Stability against breakup of charges (−1, −2, −1, +2, +1) of masses (10, 10, 5, 1, 1)

Five point charges move in continuous three-dimensional space, with H = Σ pᵢ²/2mᵢ + Σᵢ<ⱼ qᵢqⱼ/rᵢⱼ and ħ = 1. Particles 1 to 5 have charges −1, −2, −1, +2, +1 and masses 10, 10, 5, 1, 1. E is the bottom of the spectrum, at zero total momentum. Labels such as 14 name groups of particles. Is there a bound state, and by how much?

All bounds are rounded outwards (lower ones down, upper ones up). Percentages come from the printed numbers and, except the first trial function's, are rounded down.

By the HVZ theorem the continuum starts at the lowest breakup into two fragments. A trial energy proves binding only against lower bounds on those. A fragment with no attraction counts as 0, and a pair with attraction −g/r and ν = 1/mᵢ + 1/mⱼ has −g²/(2ν). Triples are bounded below by a verified local energy (Barta) or by their pairs, and quadruples by a splitting into triples. Upper bounds come from Gaussians or from their own breakups. Rounded outwards:
14: g = 2, ν = 1.1, energy [−1.8182, −1.8181]
15: g = 1, ν = 1.1, energy [−0.4546, −0.4545]
24: g = 4, ν = 1.1, energy [−7.2728, −7.2727]
25: g = 2, ν = 1.1, energy [−1.8182, −1.8181]
34: g = 2, ν = 1.2, energy [−1.6667, −1.6666]
35: g = 1, ν = 1.2, energy [−0.4167, −0.4166]
124: [−7.2871, −7.2727], not shown to be below its pair 24
125: [−1.8209, −1.8181], not shown to be below its pair 25
134: [−2.8231, −2.8179], at least 54% below its pair 14
135: [−0.4797, −0.4777], at least 5.0% below its pair 15
145: [−1.8213, −1.8181], not shown to be below its pair 14
234: [−7.2842, −7.2727], not shown to be below its pair 24
235: [−1.8207, −1.8181], not shown to be below its pair 25
245: [−7.2840, −7.2727], not shown to be below its pair 24
345: [−1.6694, −1.6666], not shown to be below its pair 34
1234: [−7.3015, −7.2727]
1235: [−1.8219, −1.8181]
1245: [−8.0177, −7.7284]
1345: [−2.9899, −2.8179]
2345: [−7.8812, −7.6893]

The breakups are:
fragments | their charges | energy
135 + 24 | −1, 0 | [−7.7525, −7.7504]
1245 + 3 | 0, −1 | [−8.0177, −7.7284]
234 + 15 | −1, 0 | [−7.7388, −7.7272]
124 + 35 | −1, 0 | [−7.7038, −7.6893]
2345 + 1 | 0, −1 | [−7.8812, −7.6893]
245 + 13 | +1, −2 | [−7.2840, −7.2727]
1234 + 5 | −2, +1 | [−7.3015, −7.2727]
134 + 25 | 0, −1 | [−4.6413, −4.6360]
235 + 14 | −2, +1 | [−3.6389, −3.6362]
125 + 34 | −2, +1 | [−3.4876, −3.4847]
1345 + 2 | +1, −2 | [−2.9899, −2.8179]
145 + 23 | +2, −3 | [−1.8213, −1.8181]
1235 + 4 | −3, +2 | [−1.8219, −1.8181]
345 + 12 | +2, −3 | [−1.6694, −1.6666]
123 + 45 | −4, +3 | 0
The threshold is in [−8.0177, −7.7504].

A first trial function is exp(−Σ aᵢⱼrᵢⱼ²), with a₁₄ = 0.0063, a₁₅ = 0.23, a₂₄ = 3.7, a₂₅ = 0.0063, a₃₄ = 0.0053, a₃₅ = 0.0013 and the rest zero. Its kinetic energy is (3/2)Σaν ≈ (3/2)(0.0063 × 1.1 + 0.23 × 1.1 + 3.7 × 1.1 + 0.0063 × 1.1 + 0.0053 × 1.2 + 0.0013 × 1.2) ≈ 6.52. Each ⟨1/r⟩ is √(8/(πΩ)), where Ω is the pair's resistance in a network of conductances aᵢⱼ: Ω₁₂ = 74.61, Ω₁₃ = 200.5, Ω₁₄ = 74.59, Ω₁₅ = 4.285, Ω₂₃ = 154.6, Ω₂₄ = 0.2700, Ω₂₅ = 74.28, Ω₃₄ = 154.4, Ω₃₅ = 199.4, Ω₄₅ = 74.27. The potential energy is 2 × 0.1847 + 0.1127 − 2 × 0.1848 − 0.7709 + 2 × 0.1283 − 4 × 3.071 − 2 × 0.1852 − 2 × 0.1284 − 0.1130 + 2 × 0.1852 ≈ −13.06. The total, about −6.54, is 18% short of −8.0177.

Sums of such Gaussians, with every aᵢⱼ locally optimized as a random search adds terms, under a growing cap on their widths, give in ball arithmetic the upper bounds U. Margins are relative, and rounded down.
Gaussians | U | margin below −8.0177 | below −7.7504 (no proof) | seconds
1 | −6.55 | −18.4% | −15.5% | 0.1
4 | −7.65 | −4.59% | −1.30% | 0.6
12 | −7.72 | −3.72% | −0.393% | 1.5
35 | −7.7269 | −3.63% | −0.304% | 3.1
100 | −7.7494 | −3.35% | −0.0130% | 7.1
300 | −7.7549 | −3.28% | 0.0580% | 36

The best U is 0.0045 below the fragments' own upper bound, but two upper bounds prove nothing. Binding stays unproved until 1245 + 3 and 2345 + 1 can be shown to lie above −7.7549. A separate splitting of H into triples gives E ≥ −8.581, so the binding energy is at most 0.831.

In the last trial state (⟨1/r⟩ is rounded so as to raise the energy, and ⟨r⟩ is uncertified):
pairs | qᵢqⱼ | ⟨1/r⟩ | ⟨r⟩ | ⟨r⟩ of the pair alone
12 | +2 | 0.45984 | 3.33 | –
13 | +1 | 0.33652 | 3.54 | –
14 | −2 | 0.47445 | 3.35 | 0.825
15 | −1 | 0.75974 | 2.08 | 1.65
23 | +2 | 0.33931 | 4.10 | –
24 | −4 | 3.6157 | 0.416 | 0.413
25 | −2 | 0.43836 | 3.61 | 0.825
34 | −2 | 0.34416 | 4.12 | 0.900
35 | −1 | 0.54357 | 2.95 | 1.80
45 | +2 | 0.41855 | 3.64 | –